Barta's bound for the XXZ model on a polyhedron of 28 triangles and 2 quadrilaterals

For 18 spins 1/2, H = Σ (−SᵢˣSⱼˣ − SᵢʸSⱼʸ − 0.5 SᵢᶻSⱼᶻ) over 46 bonds: the path 1–2–…–18, 1–4, 1–5, 2–5, 2–7, 2–11, 2–13, 3–11, 4–9, 4–10, 4–11, 5–7, 5–9, 6–8, 6–9, 7–13, 7–14, 8–14, 8–15, 8–16, 9–16, 10–12, 10–16, 10–18, 11–13, 12–18, 13–18, 14–17, 14–18, 16–18. Bound the lowest energy E with total Sᶻ = 0, and the step from E to the lowest energy with Sᶻ = 1.

Bounds are rounded outwards (lower ones down, upper ones up) unless marked “about”, and the stars' minima are rounded down. Errors and the step's range come from the printed bounds.

Every exchange element is −1/2, though the graph has odd loops, so E ≥ min Hψ/ψ for any ψ > 0 on the 48,620 configurations with 9 spins down. If a counts antiparallel bonds, ψ = 1 has Hψ/ψ = −5.75 − 0.25a. As a is at most 32 and averages 46×2×9×9/(18×17) = 414/17, −13.75 ≤ E ≤ −11.838.

Take ψ = tᵃ with t = 1.04. Exchanging an antiparallel bond's spins adds −½t^(the change in a) to the diagonal energy. The worst configuration at each a:
a | configurations | down spins of the worst | Hψ/ψ
32 | 56 | {1,3,6,7,9,10,13,15,17} | 2.25 − ½(2 + 2t⁻¹ + 14t⁻² + 10t⁻³ + 4t⁻⁴) ≥ −12.339
31 | 248 | {1,3,7,8,9,10,12,13,17} | 2 − ½(t + 4 + t⁻¹ + 17t⁻² + 8t⁻³) ≥ −12.416
30 | 792 | {1,3,5,7,8,10,12,14,16} | 1.75 − ½(t² + 8 + 6t⁻¹ + 11t⁻² + 4t⁻³) ≥ −12.539
29 | 1960 | {1,3,7,8,9,10,12,14,17} | 1.5 − ½(t² + 2t + 10 + 6t⁻¹ + 8t⁻² + 2t⁻³) ≥ −12.553
28 | 3376 | {3,4,5,7,8,10,12,14,17} | 1.25 − ½(3t² + 4t + 8 + 4t⁻¹ + 9t⁻²) ≥ −12.536
27 | 5072 | {1,4,7,8,10,11,13,14,16} | 1 − ½(4t² + 4t + 12 + 4t⁻¹ + 2t⁻² + t⁻³) ≥ −12.536
26 | 6804 | {2,5,6,7,10,11,12,15,17} | 0.75 − ½(8t² + 4t + 8 + 6t⁻¹) ≥ −12.542
25 | 6616 | {4,5,7,9,10,11,13,14,15} | 0.5 − ½(3t³ + 5t² + 3t + 13 + t⁻¹) ≥ −12.433
24 | 6148 | {1,4,7,8,10,11,12,14,15} | 0.25 − ½(2t³ + 11t² + 4t + 6 + t⁻²) ≥ −12.366
23 | 5432 | {3,4,7…11,13,14} | −½(t⁵ + t⁴ + t³ + 10t² + 3t + 7) ≥ −12.224
22 | 4440 | {4,5,6,9,10,11,12,15,17} | −0.25 − ½(8t⁴ + 2t³ + 4t² + 4t + 2t⁻¹ + 2t⁻³) ≥ −12.149
21 | 2856 | {3,4,6,7,8,9,11,13,14} | −0.5 − ½(t⁶ + 3t⁴ + 3t³ + 8t² + 2t + 4) ≥ −11.942
20 | 1812 | {3,4,8…12,14,15} | −0.75 − ½(2t⁶ + 2t⁵ + 4t⁴ + 6t² + 2t + 4) ≥ −11.857
19 | 1224 | {1,2,3,7,8,12,13,14,15} | −1 − ½(t⁶ + 2t⁵ + 7t⁴ + 2t³ + 3t² + t + 1 + t⁻¹ + t⁻²) ≥ −11.655
18 | 900 | {1,2,7,8,11…15} | −1.25 − ½(2t⁶ + 2t⁵ + 8t⁴ + 2t³ + 2t² + 2t) ≥ −11.658
17 | 504 | {2,3,6,7,8,11,12,13,14} | −1.5 − ½(5t⁶ + 2t⁵ + 4t⁴ + t³ + 3t² + 2t) ≥ −11.445
16 | 188 | {2,3,6,7,8,11,13,14,15} | −1.75 − ½(6t⁶ + 4t⁵ + 4t⁴ + 2t²) ≥ −11.401
15 | 112 | {1,2,5…9,13,14} | −2 − ½(4t⁶ + t⁵ + 5t⁴ + 3t³ + t² + t) ≥ −10.812
14 | 64 | {1,2,5,6,7,8,13,14,15} | −2.25 − ½(4t⁶ + 4t⁵ + 6t⁴) ≥ −10.724
12 | 16 | {1…9} | −2.75 − ½(6t⁶ + 4t⁴ + 2t³) ≥ −10.011
So E ≥ −12.553. Raising t worsens the row a = 26, and lowering it a = 29. Numerically, those values of a hold 17% and 6.8% of the true state's weight.

For comparison, a star of d bonds with Sᶻ = m has its lowest level at −Δ/4 − ½√((d+1)²/4 + (Δ² − 1)m²) if |m| ≤ (d − 1)/2, where Δ = −0.5 is the zz coupling. Its polarized states, at Δd/4, lie higher. H is half the sum of the stars of 3, 4 and 6 bonds around every site, with the minima 0.125 − 4/4, 0.125 − ½√(2.5² − 0.75×0.5²) and 0.125 − ½√(3.5² − 0.75×0.5²), so E ≥ ½(−4×0.875 − 2×1.107 − 12×1.612) = −12.529.

The eigenvector certifies −11.98636 ≤ E ≤ −11.98635. Barta's and Rayleigh's bounds, each optimized, with parameters counted after symmetry and errors relative to that upper end:
  tᵃ (1 parameter, 0.2 s): −12.546 (4.7%) and −11.962 (0.20%)
  a factor per bond (8 parameters, 0.3 s): −12.420 (3.6%) and −11.967 (0.16%)
  + pairs at distance 2 (23 parameters, 1 s): −12.099 (0.94%) and −11.98570 (0.0054%)
  + all pairs (29 parameters, 2 s): −12.037 (0.42%) and −11.98628 (<0.001%)
Rayleigh's best t is about 1.061, and at its unrounded value Barta's bound is about −12.7.

With 8 spins down, such functions give [−11.966, −11.91114]. So by them alone the step lies between −11.966 + 11.98628 = 0.02028 and −11.91114 + 12.037 = 0.12586. That sector's eigenvector certifies [−11.91123, −11.91122], and the two eigenvectors narrow the difference to [0.07512, 0.07514].